When does the finite-range well ln²(r)/r first bind in the s wave? Pointwise and averaged bounds

Take H = −∇² − g v(r) (ħ = 1, mass ½) in the continuum in three dimensions, with v(r) = ln²(r)/r for r < 1 and v = 0 beyond. Bound states with ℓ = 0 appear at g = g₁, g₂, …. Write the radial function at zero energy as f, and bound g₁ by iterating from f₀ = 1 − r/2. Compare the start 1 − r²/3, and the case of ℓ = 1.

Bounds are rounded outwards (lower ones down, upper ones up), and Temple's parameter ρ is rounded down. Errors and gaps come from the printed numbers.

Let h = Gf be the bounded solution of −h″ − 2h′/r = v f on r ≤ 1 with h′(1) = −h(1), which joins on to the radial function 1/r outside. G has a positive kernel and eigenvalues 1/gⱼ, so g₁ lies between the extremes of f/Gf for any positive f (Collatz–Wielandt). Put fₙ₊₁ = Gfₙ.

v f₀ = ln²(r)/r − ln²(r)/2
f₁ = 15/8 − 7r/4 + 3r ln(r)/2 − r ln²(r)/2 + 19r²/216 − 5r² ln(r)/36 + r² ln²(r)/12
f₀/f₁ has its minimum 1/(15/8) = 8/15 ≈ 0.53333 at r = 0, and has its maximum (1/2)/(23/108) = 54/23 ≈ 2.3478 at r = 1.
v f₁ = 15 ln²(r)/(8r) − 7 ln²(r)/4 + 3 ln³(r)/2 − ln⁴(r)/2 + 19r ln²(r)/216 − 5r ln³(r)/36 + r ln⁴(r)/12
f₂ = 13997/5832 − 105r/32 + 45r ln(r)/16 − 15r ln²(r)/16 + 703r²/648 − 203r² ln(r)/108 + 13r² ln²(r)/9 − 19r² ln³(r)/36 + r² ln⁴(r)/12 − 3187r³/186624 + 673r³ ln(r)/15552 − 127r³ ln²(r)/2592 + r³ ln³(r)/36 − r³ ln⁴(r)/144
f₁/f₂ has its minimum (15/8)/(13997/5832) = 10935/13997 ≈ 0.78124 at r = 0, and has its maximum (23/108)/(3869/20736) = 4416/3869 ≈ 1.1414 at r = 1. Then f₃ and f₄ are found in the same way, but not written out.

G is symmetric, so aᵢ₊ⱼ = ∫₀¹ r² v fᵢ fⱼ dr depends only on i + j, and each aₖ/aₖ₊₁ is a Rayleigh quotient above g₁.
a₀ = 1/4 − 2/27 + 1/128 = 635/3456 ≈ 0.1837384
a₁ = 15/32 − 43/216 − 1/9 − 4/81 + 13/432 + 1/48 + 1/128 − 19/27000 − 1/1500 − 1/3125 = 5385857/32400000 ≈ 0.1662302, a₀/a₁ = 5953125/5385857 ≈ 1.105325
a₂ ≈ 0.166585138, a₁/a₂ ≈ 0.9978691
a₃ ≈ 0.171610299, a₂/a₃ ≈ 0.9707176
a₄ ≈ 0.178254612, a₃/a₄ ≈ 0.9627257

Temple's inequality needs a number ρ ≤ g₂. Here Tr G = ∫₀¹ r v dr = 2, so g₁ ≤ a₁/a₂ ≤ 0.9979 gives g₂ ≥ 1/(2 − 1/0.9979) ≥ 1. Likewise Tr G² = 5/4 = 1.25 gives g₂ ≥ 2.01. With ρ = 2.01, g₁ ≥ (ρaₖ₊₁ − aₖ)/(ρaₖ₊₂ − aₖ₊₁) if the numerator is positive, and k = 0 gives about 0.150384/0.168606. The row for fₙ gives the extremes of fₙ₋₁/fₙ, and then Temple's lower and Rayleigh's upper bound from the unrounded moments up to a₂ₙ, each pair with its relative gap.

iterate | least ratio | greatest | gap/g₁ | Temple | Rayleigh | gap/g₁
f₁ | 0.533 | 2.35 | 189% | 0.891 | 0.998 | 11%
f₂ | 0.781 | 1.142 | 38% | 0.9553 | 0.9628 | 0.78%
f₃ | 0.890 | 1.006 | 12% | 0.95869 | 0.95943 | 0.077%
f₄ | 0.934 | 0.973 | 4.1% | 0.959000 | 0.959079 | 0.0082%

A validated node count gives 0.9590367 < g₁ < 0.9590368, and g₂ ≈ 2.918. Measured from the middle of that interval, the last step divided the least ratio's error by 2.8 and Rayleigh's by 9.3. Knowing g₂ ≥ 2.91 would raise Temple's bound at f₂ to 0.95877, and cut its error from 0.39% to 0.028%.

Starting instead from f₀ = 1 − r²/3:
v f₀ = ln²(r)/r − r ln²(r)/3
f₁ = 160/81 − 7r/4 + 3r ln(r)/2 − r ln²(r)/2 + 37r³/2592 − 7r³ ln(r)/216 + r³ ln²(r)/36
f₀/f₁ has its minimum 1/(160/81) = 81/160 = 0.50625 at r = 0, and has its maximum (2/3)/(23/96) = 64/23 ≈ 2.7826 at r = 1.
v f₁ = 160 ln²(r)/(81r) − 7 ln²(r)/4 + 3 ln³(r)/2 − ln⁴(r)/2 + 37r² ln²(r)/2592 − 7r² ln³(r)/216 + r² ln⁴(r)/36
f₂ = 3959/1536 − 280r/81 + 80r ln(r)/27 − 80r ln²(r)/81 + 703r²/648 − 203r² ln(r)/108 + 13r² ln²(r)/9 − 19r² ln³(r)/36 + r² ln⁴(r)/12 − 143057r⁴/129600000 + 293r⁴ ln(r)/80000 − 3527r⁴ ln²(r)/648000 + 89r⁴ ln³(r)/21600 − r⁴ ln⁴(r)/720
f₁/f₂ has its minimum (160/81)/(3959/1536) = 81920/106893 ≈ 0.76637 at r = 0, and has its maximum (23/96)/(828049/4050000) = 1940625/1656098 ≈ 1.1718 at r = 1.
a₀ = 1/4 − 1/48 + 1/972 = 895/3888 ≈ 0.2301955
a₁ ≈ 0.19922578, a₀/a₁ ≈ 1.155450
a₂ ≈ 0.19750541, a₁/a₂ ≈ 1.008710
So a₁/a₂ gives g₁ ≤ 1.009, an error of 5.2% instead of 4.1%, and f₁/f₂ lies between 0.766 and 1.172, a gap of 42% instead of 38%.

For ℓ = 1, the radial function is r f, −h″ − 4h′/r = v f with h′(1) = −3h(1), and aᵢ₊ⱼ = ∫₀¹ r⁴ v fᵢ fⱼ dr. From f₀ = 1 − 3r/4:
v f₀ = ln²(r)/r − 3 ln²(r)/4
f₁ = 29/48 − 21r/32 + 5r ln(r)/8 − r ln²(r)/4 + 117r²/2000 − 21r² ln(r)/200 + 3r² ln²(r)/40
f₀/f₁ has its minimum 1/(29/48) = 48/29 ≈ 1.6552 at r = 0, and has its maximum (1/4)/(77/12000) = 3000/77 ≈ 38.961 at r = 1.
v f₁ = 29 ln²(r)/(48r) − 21 ln²(r)/32 + 5 ln³(r)/8 − ln⁴(r)/4 + 117r ln²(r)/2000 − 21r ln³(r)/200 + 3r ln⁴(r)/40
f₂ = 277307/1296000 − 203r/512 + 145r ln(r)/384 − 29r ln²(r)/192 + 75669r²/400000 − 14397r² ln(r)/40000 + 2511r² ln²(r)/8000 − 53r² ln³(r)/400 + r² ln⁴(r)/40 − 493r³/81000 + 17r³ ln(r)/1000 − 391r³ ln²(r)/18000 + 17r³ ln³(r)/1200 − r³ ln⁴(r)/240
f₁/f₂ has its minimum (29/48)/(277307/1296000) = 783000/277307 ≈ 2.8236 at r = 0, and has its maximum (77/12000)/(74281/129600000) = 831600/74281 ≈ 11.195 at r = 1.
a₀ = 1/32 − 3/125 + 1/192 = 299/24000 ≈ 0.01245833
a₁ ≈ 0.0012426543, a₀/a₁ ≈ 10.02558
a₂ ≈ 0.00016760524, a₁/a₂ ≈ 7.414173
a₃ ≈ 0.000025830559, a₂/a₃ ≈ 6.488642
a₄ ≈ 4.2523129×10⁻⁶, a₃/a₄ ≈ 6.074473
Tr G³ = 5609/759375 ≈ 0.0073863 and g₁ ≤ a₁/a₂ ≤ 7.415 allow ρ = 5.87. That is too low for Temple's inequality at f₂, so the least value of f₁/f₂ and the quotient a₃/a₄ leave 2.82 ≤ g₁ ≤ 6.08.